Ground-state phase diagram of the Ising model on the fluorite lattice

The infinite fluorite lattice has sites (0,0,0) of type A and (1,1,−1), (1,1,1) of type B, repeated with periods (2,2,0), (2,0,2) and (0,2,2), with metric R² = x² + y² + z². Each site has a spin σ = ±1, and H = Σ J σᵢσⱼ, counting each pair once, with couplings labelled by symmetry class.

class | R² | example | pairs per site
1 | 3 | (0,0,0) to (1,1,1), A–B | 8/3
2 | 4 | (−1,1,1) to (1,1,1), B–B | 2
3′ | 8 | (0,0,0) to (2,2,0), A–A | 2

Bound the ground-state energy per site, E₀, for all real J₁, J₂ and J₃′.

With spatial averages C = ⟨σᵢσⱼ⟩, the energy per site is E = (8/3)J₁C₁ + 2J₂C₂ + 2J₃′C₃′. An inequality that holds in every state of a small cluster can be averaged over all the cluster's symmetry images. That makes it a linear constraint on these moments in any configuration, periodic or not. Below, a, b, c, … are the values on a cluster's sites, in order, and brackets give the classes of their pairs.

On the triangle a (0,0,0), b (2,2,0), c (1,1,1) [ac, bc in class 1; ab in 3′], ⟨(a+b−c)²⟩ = 3 − 4C₁ + 2C₃′ ≥ 1, as the sum is odd, so L₁ = 1 − 2C₁ + C₃′ ≥ 0.
On the triangle a (0,0,0), b (−1,1,1), c (1,1,1) [ab, ac in 1; bc in 2], (b+c−a)² ≥ 1 gives L₂ = 1 − 2C₁ + C₂ ≥ 0.
On the sites of L₁, (a+b+c)² ≥ 1 gives L₃ = 1 + 2C₁ + C₃′ ≥ 0.
On the sites of L₂, (a+b+c)² ≥ 1 gives L₄ = 1 + 2C₁ + C₂ ≥ 0.
On the centred tetrahedron a (0,0,0), b (2,2,0), c (1,1,1), d (2,0,2), e (0,2,2) [ac, bc, cd, ce in 1; ab, ad, ae, bd, be, de in 3′], ⟨(a+b−c+d+e)²⟩ = 5 − 8C₁ + 12C₃′ ≥ 1, so L₅ = 1 − 2C₁ + 3C₃′ ≥ 0.
On the sites of L₅, ⟨(a+b+c+d+e)²⟩ = 5 + 8C₁ + 12C₃′ ≥ 1, so L₆ = 1 + 2C₁ + 3C₃′ ≥ 0.

These, with the obvious 1 − C₂ ≥ 0 and 1 − C₃′ ≥ 0, enclose a polytope with 9 vertices. As E is linear, its least value at a vertex bounds E₀ from below.

vertex | k with Lₖ = 0 | C₁ | C₂ | C₃′ | E
I | 1, 2 | 1 | 1 | 1 | (8J₁ + 6J₂ + 6J₃′)/3
II | 2, 4 | 0 | −1 | 1 | 2J₃′ − 2J₂
III | 3, 4 | −1 | 1 | 1 | (6J₂ + 6J₃′ − 8J₁)/3
IV | 1, 2, 5 | 1/2 | 0 | 0 | 4J₁/3
V | 5, 6 | 0 | 1 | −1/3 | (6J₂ − 2J₃′)/3
VI | 2, 4, 5, 6 | 0 | −1 | −1/3 | (−6J₂ − 2J₃′)/3
VII | 3, 4, 6 | −1/2 | 0 | 0 | −4J₁/3
VIII | 1, 5 | 1/2 | 1 | 0 | (4J₁ + 6J₂)/3
IX | 3, 6 | −1/2 | 1 | 0 | (6J₂ − 4J₁)/3

Periodic structures realize these:
I: σ = +1 everywhere.
II: σ = +1 only where x + y + z ≡ 3 mod 4 (3-site cell).
III: σ = +1 on type A and σ = −1 on type B.
IV: σ = −1 only where x + y − z ≡ 0, 1, 7 mod 8 (6-site cell).
V: σ = −1 only where y ≡ 0 mod 4 (6-site cell).
VI: σ = −1 only at (0,0,0), (1,1,1), (1,3,3), with periods (2,0,2), (2,0,−2), (0,4,0) (6-site cell).
VII: σ = −1 only where x + y − z ≡ 0, 3, 5 mod 8 (6-site cell).
VIII: σ = +1 only at (0,0,0), with periods (4,0,0), (0,4,0), (0,0,4) (12-site cell).
IX: σ = −1 only at (0,0,0), (2,2,0), (0,2,2), with periods (4,0,0), (0,4,0), (0,0,4) (12-site cell).

As all 9 are realized, the bound is always exact. A realized vertex is a ground state wherever no adjacent vertex (in brackets) is lower, for example:
III: J₁ ≥ 0 (I), 2J₁ ≥ 3J₂ (II), 2J₁ ≥ 3J₂ + 3J₃′ (VII), 2J₁ ≥ 3J₃′ (IX).
IV: 2J₁ + 3J₂ + 3J₃′ ≥ 0 (I), 2J₁ + 3J₂ + J₃′ ≤ 0 (VI), J₂ ≥ 0 (VIII).
V: J₂ ≤ 0 (VI), 2J₁ + J₃′ ≥ 0 (VIII), J₃′ ≥ 2J₁ (IX).
VI: J₃′ ≥ 0 (II), 2J₁ + 3J₂ + J₃′ ≥ 0 (IV), J₂ ≥ 0 (V), 3J₂ + J₃′ ≥ 2J₁ (VII).
VII: 3J₂ + 3J₃′ ≥ 2J₁ (III), 2J₁ ≥ 3J₂ + J₃′ (VI), J₂ ≥ 0 (IX).
VIII: 2J₁ + 3J₃′ ≥ 0 (I), J₂ ≤ 0 (IV), 2J₁ + J₃′ ≤ 0 (V).
IX: 3J₃′ ≥ 2J₁ (III), 2J₁ ≥ J₃′ (V), J₂ ≤ 0 (VII).

The last table starts from the box in which each moment has its own range, and admits the Lₖ by cluster size. It counts the region's vertices and those that a structure realizes. The searches whose results were kept took 0.01 s, with candidate clusters and inequalities already listed.

inequalities | vertices | realized | relative volume
none | 8 | 2 | 3.79
up to 3 sites | 5 | 3 | 1.26
up to 5 sites | 9 | 9 | 1.00